Testing a local energy checked on a grid for a hindered plane rotor

(a) A plane rotor has H = −d²/dθ² + V with V = cos θ − cos 3θ, on 2π-periodic functions and in units of its rotational constant. E₀ is its lowest energy. The ground state has no node, so work among states even in θ. With c = cos θ ∈ [−1, 1], V = 4c − 4c³. Let C be the least value of Hξ/ξ at c = −1/2, 0 and 1/2, where ξ > 0 has −ξ′/ξ = (2c² − 1/2) sin θ. Prove or refute the claim E₀ ≥ C.
(b) As in (a), with V = 2 cos θ − cos 3θ (which becomes 5c − 4c³) and −ξ′/ξ = 3c² sin θ.
(c) As in (a), with V = 4 cos θ − cos 3θ (which becomes 7c − 4c³) and −ξ′/ξ = (−3c − 1) sin θ.

Bounds are rounded outwards (lower ones down, upper ones up), and in the proof C is rounded towards E₀. Gaps and percentages come from the rounded numbers as printed.

(a) The local energy is 4c − 4c³ + (6c³ − 9c/2) − (−4c⁶ + 6c⁴ − 9c²/4 + 1/4) = 4c⁶ − 6c⁴ + 2c³ + 9c²/4 − c/2 − 1/4, with the values
  c = −1/2: 1/16 − 3/8 − 1/4 + 9/16 + 1/4 − 1/4 = 0
  c = 0: −1/4
  c = 1/2: 1/16 − 3/8 + 1/4 + 9/16 − 1/4 − 1/4 = 0
so C = −1/4 = −0.25. But as c → −1 it tends to 4 − 6 − 2 + 9/4 + 1/2 − 1/4 = −3/2, which is lower, so Barta's inequality with ξ does not give C.

Take ψ = 1 − c, so that ψ′ = sin θ. Averaging over the normalized measure, ⟨cⁿ⁺²⟩/⟨cⁿ⟩ = (n + 1)/(n + 2) and odd moments vanish, so ⟨c²⟩ = 1/2 and ⟨c⁴⟩ = 3/8. Then
  norm = ⟨c² − 2c + 1⟩ = 1/2 + 1 = 3/2
  kinetic = ⟨−c² + 1⟩ = −1/2 + 1 = 1/2
  potential = ⟨−4c⁵ + 8c⁴ − 8c² + 4c⟩ = 3 − 4 = −1
and E₀ ≤ (1/2 − 1)/(3/2) = −1/3 < −0.333. That is less than C, so the claim is false.

A valid lower bound. For real W(θ), integrating ‖ψ′ + Wψ‖² by parts gives H = A†A + U, with A = d/dθ + W and U = V + W′ − W². As A†A ≥ 0, E₀ ≥ inf U, and a number lies under U if the difference can be written with no negative term. With W = (bc² + a) sin θ, U = b²c⁶ + (2ab − b²)c⁴ + (3b − 4)c³ + (a² − 2ab)c² + (a − 2b + 4)c − a², and inf U is largest near a = −0.678 and b = 1.21. For W = (9c²/8 − 5/8) sin θ,
  W′ = 27c³/8 − 23c/8 and W² = −81c⁶/64 + 171c⁴/64 − 115c²/64 + 25/64
  U = 81c⁶/64 − 171c⁴/64 − 5c³/8 + 115c²/64 + 9c/8 − 25/64
  U + 3/5 = (c + 1/3)²[(c + 5/6)²[(81/64)(c − 7/6)² + 9/128] + (c/32 + 1913/21504)] + (15/224)(c + 43/45)² ≥ 0
so E₀ ≥ −3/5 = −0.6.

So −0.600 ≤ E₀ ≤ −0.333, a gap of 24% of the zero-point energy (1.13). Numerically (uncertified) E₀ ≈ −0.4126. On the same scale the lower bound misses it by 17%, and the upper by 7.0%. C = −0.25 lies above the numerical E₀ by 14% of that scale.

(b) The local energy is 5c − 4c³ + (9c³ − 6c) − (9c⁴ − 9c⁶) = 9c⁶ − 9c⁴ + 5c³ − c, with the values
  c = −1/2: 9/64 − 9/16 − 5/8 + 1/2 = −35/64
  c = 0: 0
  c = 1/2: 9/64 − 9/16 + 5/8 − 1/2 = −19/64
so C = −35/64 > −0.547. But as c → −1 it tends to 9 − 9 − 5 + 1 = −4, which is lower, so Barta's inequality with ξ does not give C.

Take ψ = 1 − c, so that ψ′ = sin θ. Averaging over the normalized measure, ⟨cⁿ⁺²⟩/⟨cⁿ⟩ = (n + 1)/(n + 2) and odd moments vanish, so ⟨c²⟩ = 1/2 and ⟨c⁴⟩ = 3/8. Then
  norm = ⟨c² − 2c + 1⟩ = 1/2 + 1 = 3/2
  kinetic = ⟨−c² + 1⟩ = −1/2 + 1 = 1/2
  potential = ⟨−4c⁵ + 8c⁴ + c³ − 10c² + 5c⟩ = 3 − 5 = −2
and E₀ ≤ (1/2 − 2)/(3/2) = −1. That is less than C, so the claim is false.

A valid lower bound. With W = (kc² + bc + a) sin θ, U = k²c⁶ + 2bkc⁵ + (2ak + b² − k²)c⁴ + (2ab − 2bk + 3k − 4)c³ + (a² − 2ak − b² + 2b)c² + (−2ab + a − 2k + 5)c − a² − b, and inf U is largest near a = −1.39, b = −0.835 and k = 0.576. For W = (5c²/8 − 13c/16 − 11/8) sin θ,
  W′ = 15c³/8 − 13c²/8 − 21c/8 + 13/16 and W² = −25c⁶/64 + 65c⁵/64 + 371c⁴/256 − 13c³/4 − 755c²/256 + 143c/64 + 121/64
  U = 25c⁶/64 − 65c⁵/64 − 371c⁴/256 + 9c³/8 + 339c²/256 + 9c/64 − 69/64
  U + 11/10 = (c + 9/10)²[(c + 1/20)²[(1 − c)(175/128 − 25c/64) + 131/1024] + (1/128)(c − 19/16)² + 4809/819200] + (63c/64000 + 827/160000) ≥ 0
so E₀ ≥ −11/10 = −1.1.

So −1.100 ≤ E₀ ≤ −1.000, a gap of 9.1% of the zero-point energy (1.10). Numerically (uncertified) E₀ ≈ −1.0509. On the same scale the lower bound misses it by 4.5%, and the upper by 4.6%. C ≈ −0.5469 lies above the numerical E₀ by 46% of that scale.

(c) The local energy is 7c − 4c³ + (−6c² − c + 3) − (−9c⁴ − 6c³ + 8c² + 6c + 1) = 9c⁴ + 2c³ − 14c² + 2, with the values
  c = −1/2: 9/16 − 1/4 − 7/2 + 2 = −19/16
  c = 0: 2
  c = 1/2: 9/16 + 1/4 − 7/2 + 2 = −11/16
so C = −19/16 > −1.19. But as c → −1 it tends to 9 − 2 − 14 + 2 = −5, which is lower, so Barta's inequality with ξ does not give C.

Take ψ = 1 − c, so that ψ′ = sin θ. Averaging over the normalized measure, ⟨cⁿ⁺²⟩/⟨cⁿ⟩ = (n + 1)/(n + 2) and odd moments vanish, so ⟨c²⟩ = 1/2 and ⟨c⁴⟩ = 3/8. Then
  norm = ⟨c² − 2c + 1⟩ = 1/2 + 1 = 3/2
  kinetic = ⟨−c² + 1⟩ = −1/2 + 1 = 1/2
  potential = ⟨−4c⁵ + 8c⁴ + 3c³ − 14c² + 7c⟩ = 3 − 7 = −4
and E₀ ≤ (1/2 − 4)/(3/2) = −7/3 < −2.33. That is less than C, so the claim is false.

A valid lower bound. With W = (bc + a) sin θ, U = b²c⁴ + (2ab − 4)c³ + (a² − b² + 2b)c² + (−2ab + a + 7)c − a² − b, and inf U is largest near a = −1.95 and b = −1.44. For W = (−3c/2 − 31/16) sin θ,
  W′ = −3c² − 31c/16 + 3/2 and W² = −9c⁴/4 − 93c³/16 − 385c²/256 + 93c/16 + 961/256
  U = 9c⁴/4 + 29c³/16 − 383c²/256 − 3c/4 − 577/256
  U + 53/20 = (9/4)(c² + 29c/72 − 5/12)² + (1/72)(c + 3/16)² + 51/10240 ≥ 0
so E₀ ≥ −53/20 = −2.65.

So −2.65 ≤ E₀ ≤ −2.33, a gap of 31% of the zero-point energy (1.03). Numerically (uncertified) E₀ ≈ −2.532. On the same scale the lower bound misses it by 11%, and the upper by 20%. C ≈ −1.188 lies above the numerical E₀ by 130% of that scale.